Thermal correlation of the spin-½ anisotropic XY model in a field on the dual bow-tie lattice with two types of bond at T = 16

The infinite dual bow-tie lattice has sites A, B and C in each cell (x,y). With a bare letter meaning cell 0, the bonds of type 1 are the translates of A–B, A–B(1,0), B–C and B–C(−1,0); those of type 2 are the translates of A–C(0,−1). Each site has Pauli matrices X, Y, Z, and H is the sum of 2 XᵢXⱼ + YᵢYⱼ over bonds of type 1, −XᵢXⱼ − (1/2) YᵢYⱼ over bonds of type 2 and −Zᵢ over sites. Bound ⟨X₁X₂⟩, where spin 1 is on A and spin 2 is on B, in any equilibrium state at temperature T = 16 that has all of H's symmetries.

Bounds are rounded outwards (lower ones down, upper ones up), unless marked "about". Gaps come from the printed numbers.

In equilibrium no local operator a can lower the free energy, which gives the energy–entropy balance ⟨a†[H,a]⟩/T ≥ ⟨a†a⟩ ln(⟨a†a⟩/⟨aa†⟩). The right side is convex, and so at least its tangent (1 + t)⟨a†a⟩ − c⟨aa†⟩ whenever c ≥ eᵗ.

Number the nearby sites 3 = B(1,0), 4 = C(0,−1), 5 = A(−1,0), 6 = C, 7 = C(−1,0). Then [H, X₁] = −2iZ₁Y₂ − 2iZ₁Y₃ + iZ₁Y₄ − 2iY₁ and [H, Z₁] = −4iY₁X₂ + 2iX₁Y₂ − 4iY₁X₃ + 2iX₁Y₃ + 2iY₁X₄ − iX₁Y₄, and so on. Symmetry, with complex conjugation, reduces the averages needed below to m₁ = ⟨X₁X₂⟩, m₂ = ⟨Z₂⟩, m₃ = ⟨Y₁Y₂⟩, m₄ = ⟨Z₁⟩, m₅ = ⟨Y₁Y₄⟩, m₆ = ⟨X₁X₄⟩, m₇ = ⟨X₂X₃⟩ and m₈ = ⟨X₂X₄⟩. Each inequality is scaled to whole numbers.

For a lower bound:
a = −iY₁ + Z₁X₂ has ⟨a†a⟩ = 2 − 2m₁, ⟨aa†⟩ = 2 + 2m₁ and ⟨a†[H,a]⟩ = 8 − 16m₁ + 2m₂ − 8m₃ + 2m₄ + m₅ + 4m₆ + 8m₇ − 4m₈, and with t = 1, c = 11/4 gives 32 + 136m₁ + 2m₂ − 8m₃ + 2m₄ + m₅ + 4m₆ + 8m₇ − 4m₈ ≥ 0.
As no m exceeds 1 in size, m₁ ≥ −61/136, about −0.449.

For an upper bound:
a = −iY₂ has ⟨a†a⟩ = 1, ⟨aa†⟩ = 1 and ⟨a†[H,a]⟩ = −16m₁ + 2m₂, and with t = 0, c = 1 gives −8m₁ + m₂ ≥ 0.
a = X₂ − iY₂ has ⟨a†a⟩ = 2 + 2m₂, ⟨aa†⟩ = 2 − 2m₂ and ⟨a†[H,a]⟩ = 4 − 16m₁ + 4m₂ − 8m₃, and with t = 1/4, c = 9/7 gives 9 − 28m₁ − 135m₂ − 14m₃ ≥ 0.
Added with weights 125, 1, these make 9 − 1028m₁ − 10m₂ − 14m₃ ≥ 0. As no m exceeds 1 in size, m₁ ≤ 33/1028, about 0.032.

Imposing this for every a on k connected sites, at 12 equally spaced t up to ±0.6875, with stationarity and positive density matrices on k + 1 sites, is a semidefinite program. Gaps are relative to the size of the last interval's midpoint, −0.130.
k | shapes of k sites | unknown averages | m₁ ≥ | m₁ ≤ | gap | time
1 | 2 | 8 | −1.000 | 0.010 | 777% | 0.09 s
2 | 2 | 50 | −0.237 | −0.065 | 132% | 0.2 s
3 | 5 | 340 | −0.164 | −0.095 | 53% | 8 s

At k = 3, the range is [−0.969, 0.969] without the balance inequalities, [−0.287, −0.095] with only the negative t, [−0.164, −0.083] with only the positive t, and [−0.165, −0.094] with four t up to ±0.5625. Leaving out stationarity gives [−0.164, −0.094]. At other temperatures, with the t spaced to suit, it is [−0.034, −0.029] at T = 64, [−0.071, −0.055] at T = 32, [−0.418, −0.134] at T = 8 and [−0.816, −0.144] at T = 4.